Extinction rate of a population with splitting and triplet annihilation

Each site of an infinite chain is empty (0) or holds a particle (1). Strings of adjacent sites change as follows:
1 → 0 at rate 1
010 → 101 at rate 0.5
111 → 000 at rate 0.25
Bound the gap α above the empty state: the supremum of the rates at which the mean particle number decays exponentially from every finite start.

Bounds are rounded outwards (lower ones down, upper ones up). Percentages come from the printed bounds.

Let [w] count the occurrences of a pattern w, with * for any site, and let a prime denote the expected rate of change. Empty sites can be eliminated, as in [10] = [1] − [11]. Then
[1]′ = −0.5[1] − [11] − 0.25[111]
[11]′ = −2[11] + [1*1] − 1.5[111] − 0.5[1*11] − 0.5[11*1] + 0.5[1111]
[1*1]′ = 0.5[1] − [11] − 3[1*1] + 1.25[111] + [1**1] − 1.5[1111] − 0.5[1**11] + 0.25[1*111] − 0.5[11**1] + 0.25[111*1]
[111]′ = −3.25[111] + 0.5[1*11] + 0.5[11*1] − 1.5[1111] − [11*11] + 0.5[11111]

Lower bounds. These equations need not close. It is enough to find a combination F, at least a multiple of the particle number, with F′ ≤ −γF in every finite configuration; then α ≥ γ.
- F = [1] has F′ = −0.5[1] − [11] − 0.25[111]. On the configurations 1, 11, 101, 111, 1001, 1011, 1101, 1111, −F′/F is 0.50, 1.00, 0.50, 1.25, 0.50, 0.83, 0.83, 1.38. In general −F′ − 0.5F = [11] + 0.25[111] ≥ 0, so α ≥ 0.5.
- F = 12[1] − 5[11] − 2[1*1] + [111] = 6[1] + 4[01] + 2[001] + [011] has F′ = −7[1] + [1*1] − 1.25[111] − 2[1**1] + 3[1*11] + 3[11*1] − [1111] + [1**11] − 0.5[1*111] + [11**1] − [11*11] − 0.5[111*1] + 0.5[11111]. On the configurations 1, 11, 101, 111, 1001, 1011, 1101, 1111, −F′/F is 0.58, 0.74, 0.59, 0.85, 0.67, 0.66, 0.66, 0.82. In general −F′ − 0.58F = 0.04[1] + 0.06[11] + 0.17[111] + [0011] + 0.16[0101] + 2.5[0111] + [1001] + 0.84[1100] + [00011] + 0.5[00111] + [01001] + [01011] + 0.5[01111] + 0.5[11100] ≥ 0, so α ≥ 0.58.

Upper bounds. Ending the process once its particles span more than 3 sites only speeds the decay. The shapes 1, 11, 101, 111 then have the generator G = [[−1.5,0,0.5,0], [2,−2,0,0], [2,0,−3,0], [0,2,1,−3.25]]. The vector f = (2, 4, 2, 4) has −Gf = (2, 4, 2, 3) ≤ 1.00f, so α ≤ 1.00. Widths 2, 4, 6, 9, 12 with f optimized give 1.50, 0.739, 0.637, 0.6176, 0.61568 (the last in 3 s).

An F with F′ ≥ −γF likewise gives α ≤ γ. Linear programs over the patterns up to each length, verified in integers, give:
length | α ≥ | α ≤ | seconds
1 | 0.500 | 1.75 | 0.1
2 | 0.500 | 0.904 | 0.1
3 | 0.585 | 0.707 | 0.2
4 | 0.601 | 0.655 | 0.2
5 | 0.6129 | 0.632 | 0.3
6 | 0.61508 | 0.6228 | 0.6
8 | 0.61546 | 0.6170 | 13

So 0.61546 ≤ α ≤ 0.61568, a width of 0.036% of the upper bound. Counts of single sites reach 81% of the upper bound.